Band bottom of a body-centred orthorhombic array of antidots with space group Ibam

A particle in the infinite continuum has H = −∇²/(4π²) + V. The cell is spanned by perpendicular vectors of lengths 1, 1.25 and 1.5, with the extra translation (1/2, 1/2, 1/2). With centres in fractional coordinates, V = 1.5 in balls of radius 0.13 centred at (0.15, 0.15, 0.15), (0.15, 0.15, 0.85), (0.15, 0.85, 0.35), (0.15, 0.85, 0.65), (0.35, 0.35, 0.35), (0.35, 0.35, 0.65), (0.35, 0.65, 0.15) and (0.35, 0.65, 0.85); and V = 0 elsewhere. Bound its least energy E₀.

Bounds are rounded outwards (lower ones down, upper ones up), and each term in a sum's upper bound is rounded up. Percentage widths come from the printed numbers.

The balls fill f = 16×(4π/3)×0.13³/1.875 ≈ 0.07853 of the cell. So ⟨V⟩ ≈ 0.117795, its variance is σ² ≈ 0.1628, and 0 ≤ E₀ ≤ 0.1178. Wave vectors are listed in the reciprocal basis, so exp(2πi G·r) is periodic for integers G = (h, j, l) with h + j + l even, and |G|² = h² + 0.64j² + (4/9)l². The ground state is periodic, and every wave but the constant has kinetic energy t = |G|² ≥ 244/225. Temple's bound is ⟨V⟩ − σ²/(244/225 − ⟨V⟩) ≥ −0.051, no better than min V. Capping all those t at 244/225 lowers H to 244/225 + V minus 244/225 times the projector on the constant. So E is a lower bound if 244/225 + V − E is positive, with harmonic mean at least 244/225. At E = 0.0504 that mean is 1/(0.07853/(244/225 + 1.4496) + 0.92147/(244/225 − 0.0504)) ≈ 1.08446.

The Fourier coefficients are V(G) = V f F S, where F = 3(sin x − x cos x)/x³ at x = 2π|G| × radius, and S is the mean of exp(−2πi G·r) over the centres. Let w sum |V(G)|² over a set of equivalent G, so that by Parseval the w total σ². Among the first shells, it vanishes for (0, 1, 1) and (1, 0, 1). Off the constant, H ≥ t, so by the Schur complement any E below 244/225 with Σ w/(t − E) ≤ ⟨V⟩ − E is a lower bound. Try E = 0.076, with F and w calculated from unrounded values:

G | count | t | x | F | S | w | w/(t − 0.076) ≤
(1, 1, 0) | 4 | 1.64 | 1.05 | 0.895 | 0.345 | 0.005304 | 0.00340
(0, 0, 2) | 2 | 16/9 | 1.09 | 0.886 | −0.309 | 0.00208 | 0.00123
(0, 2, 0) | 2 | 2.56 | 1.31 | 0.839 | −0.309 | 0.00187 | 0.00076
(1, 1, 2) | 8 | 769/225 | 1.51 | 0.790 | −0.107 | 0.000789 | 0.00024
(2, 0, 0) | 2 | 4 | 1.63 | 0.757 | −0.309 | 0.00152 | 0.00039
(1, 2, 1) | 8 | 901/225 | 1.63 | 0.757 | −0.452 | 0.01301 | 0.00332

The remaining 0.13823, or 85% of σ², has t ≥ 976/225 and adds at most 0.03244. The total, 0.04178, is under ⟨V⟩ − E ≥ 0.04179, so E₀ ≥ 0.076, which beats 0.0504.

Now keep all waves below t = Λ, and write [g] for a function's matrix in them. Schur's bound subtracts ([V²] − [V]²)/(Λ − E) from [V]. Capping the kinetic energy at Λ replaces [V] by [1/(Λ + V − E)]⁻¹ − Λ + E, since a positive g is at least [1/g]⁻¹. Either way, E is a lower bound if t plus that matrix has no eigenvalue below E.

waves | Λ | Ritz (upper) | Schur | capped | width/(⟨V⟩ − E₀) | time
1 | 1.08 | 0.118 | −0.029 | 0.050 | 379% | 3 ms
15 | 2.56 | 0.114 | 0.054 | 0.075 | 217% | 3 ms
55 | 52/9 | 0.108 | 0.088 | 0.091 | 95% | 6 ms
143 | 11.4 | 0.1010 | 0.0967 | 0.0969 | 23% | 24 ms
387 | 21.9 | 0.1000 | 0.0984 | 0.0985 | 8.4% | 0.2 s
981 | 40.3 | 0.09985 | 0.09911 | 0.09913 | 4.0% | 2.5 s

So 0.09913 ≤ E₀ ≤ 0.09985. The table's percentages take ⟨V⟩ − E₀ as 0.017945. From 143 waves on, the width falls about as Λ^−1.4. The Ritz state has kinetic energy 0.015, and 5.6% of its weight in the balls, which fill 7.9%.

Second-order perturbation theory has Σw/t ≈ 0.00323 + 0.00117 + 0.00073 + 0.00023 + 0.00038 + 0.00325, plus at most 0.03187. Its energy, in [0.0769, 0.1089], isn't placed on either side of E₀ by these bounds.

At other strengths:

V scaled by | ⟨V⟩ | capped, one wave | E₀ from 387 waves
−1 | −0.1178 | −0.6212 | [−0.1447, −0.1421]
0.25 | 0.0294 | 0.0222 | [0.02809, 0.02821]
1 | 0.1178 | 0.0504 | [0.0985, 0.1000]
4 | 0.4712 | 0.0728 | [0.260, 0.273]